A one-dimensional cluster A₂BC with contact forces

The real line holds two bosons A of mass 9, one particle B of mass 9 and one particle C of mass 2. H = Σpᵢ²/2mᵢ + Σgᵢⱼδ(xᵢ − xⱼ) over six pairs (ħ = 1), where g(AA) = −1, g(AB) = −3, g(AC) = −2 and g(BC) = −1. Is A₂BC stable, and where is the bottom E of its spectrum?

Decimal bounds, including those on the margin of stability, are rounded outwards (lower ones down, upper ones up). Percentages come from the printed bounds.

A pair of reduced mass μ has the cusp exp(−κ|x|), with κ = −μg: κ(AA) = 1 × 9/2 = 9/2, κ(AB) = 3 × 9/2 = 27/2, κ(AC) = 2 × 18/11 = 36/11 and κ(BC) = 1 × 18/11 = 18/11. So A₂ is bound at −½ × 9/2 × 1 = −9/4, AB is bound at −½ × 27/2 × 3 = −81/4, AC is bound at −½ × 36/11 × 2 = −36/11 and BC is bound at −½ × 18/11 × 1 = −9/11.

Hall–Post: the internal kinetic energy is the sum of the pairs' relative ones with weights (mᵢ + mⱼ)/29, and each weight divides that pair's energy. That gives E ≥ −(9/4)/(18/29) − 2 × (81/4)/(18/29) − 2 × (36/11)/(11/29) − (9/11)/(11/29) = −85463/968 ≥ −88.2883.

Barta: E is at least the least Hψ/ψ of any positive ψ. The product ψ of the six cusps cancels every δ, and decays in each gap at the rate a = Σκ of the pairs spanning it. With vᵢ = −∂ᵢ ln ψ/mᵢ, the six orderings up to reflection have
ordering | a | v | Hψ/ψ = −Σ½mv² | probability
AABC | 234/11, 369/11, 90/11 | −26/11, −15/11, 31/11, 45/11 | −3042/121 − 2025/242 − 8649/242 − 2025/121 = −10404/121 | 0.2075
AACB | 234/11, 369/11, 315/11 | −26/11, −15/11, 27/11, 35/11 | −3042/121 − 2025/242 − 729/121 − 11025/242 = −936/11 | 0.0593
ABAC | 234/11, 252/11, 90/11 | −26/11, −2/11, 18/11, 45/11 | −3042/121 − 18/121 − 1458/121 − 2025/121 = −6543/121 | 0.3038
ABCA | 234/11, 252/11, 234/11 | −26/11, −2/11, 9/11, 26/11 | −3042/121 − 18/121 − 81/121 − 3042/121 = −6183/121 | 0.1169
ACAB | 234/11, 252/11, 315/11 | −26/11, −9/11, −7/11, 35/11 | −3042/121 − 81/121 − 441/242 − 11025/242 = −8856/121 | 0.0868
BAAC | 315/11, 252/11, 90/11 | −35/11, 7/11, 18/11, 45/11 | −11025/242 − 441/242 − 1458/121 − 2025/121 = −9216/121 | 0.2257
The least value, in AABC, proves E ≥ −10404/121 ≥ −85.9835. The probabilities go as 1/Πa, and averaging with their unrounded values gives E ≤ −68.8321.

The v need not be a gradient. Squaring ∂ᵢ + mᵢvᵢ proves E ≥ −max Σ½mv² whenever the separation speeds of two neighbours, before and after their exchange, add up to at least −2g: 2 for AA, 6 for AB, 4 for AC and 2 for BC. The optimum rounds to this, with v reversed and negated in mirror images.
ordering | v | Σ½mv²
AABC | −2.17, −1.17, 2.5, 3.77 | 69.688
AACB | −2.18, −1.18, 2.15, 2.88 | 69.5989
ABAC | −2.7, −0.28, 2.05, 4.22 | 69.87745
ABCA | −2.81, −0.11, 0.89, 2.72 | 69.6718
ACAB | −2.49, −0.97, −0.3, 3 | 69.74635
BAAC | −3.02, 0.56, 1.56, 4.04 | 69.7258
In ABAC, for instance, AB has 2.42 + 3.58 = 6 with BAAC, BA has 2.33 + 3.67 = 6 with AABC and AC has 2.17 + 1.83 = 4 with ABCA. Hence E ≥ −69.87745.

For an upper bound, let the rate in a gap depend freely on the two groups that it separates: a = 22.3 for A–ABC, 27.6 for B–A₂C, 8.1 for C–A₂B, 31.9 for A₂–BC and 24.2 for AB–AC.
ordering | probability | v | Σ½mv² | contacts Σga
AABC | 0.2201 | −223/90, −16/15, 119/45, 4.05 | 80.62 | −22.3 − 95.7 − 8.1 = −126.1
AACB | 0.0646 | −223/90, −16/15, 2.15, 46/15 | 79.69 | −22.3 − 63.8 − 27.6 = −113.7
ABAC | 0.2902 | −223/90, −19/90, 161/90, 4.05 | 58.63 | −66.9 − 72.6 − 16.2 = −155.7
ABCA | 0.1054 | −223/90, −19/90, 0.95, 223/90 | 56.36 | −66.9 − 24.2 − 44.6 = −135.7
ACAB | 0.0852 | −223/90, −0.95, −17/45, 46/15 | 71.49 | −44.6 − 48.4 − 82.8 = −175.8
BAAC | 0.2345 | −46/15, 17/45, 161/90, 4.05 | 73.77 | −82.8 − 24.2 − 16.2 = −123.2
The unrounded entries give E ≤ −69.2170, and sums of 3, 8 and 24 such functions, with identical particles told apart and then symmetrized, give −69.2697, −69.3922 and −69.4170 (1.1 s).

Against E ≤ −69.4170, relative gaps are 27% for Hall–Post, 24% for Barta and 0.47% for the unrounded v, whose bound is −69.7455 (10 ms). Uncertified, the optimum's multipliers (and the trial state) give probability 0.269 (0.284) to ABAC, 0.241 (0.234) to BAAC and 0.240 (0.228) to AABC, the trial state's three likeliest orderings, while ⟨δ⟩ is 11.40 (11.78) for AA, 16.12 (15.95) for AB, 6.33 (6.31) for AC and 6.06 (6.08) for BC.

The same bound on the fragments gives thresholds of at least −52.3761 for C + A₂B, at least −27.2320 for A + ABC, −1035/44 for AB + AC, at least −12.2501 for B + A₂C and −135/44 for A₂ + BC. So A₂BC is stable, by at least 17.0409, or about 25% of |E|.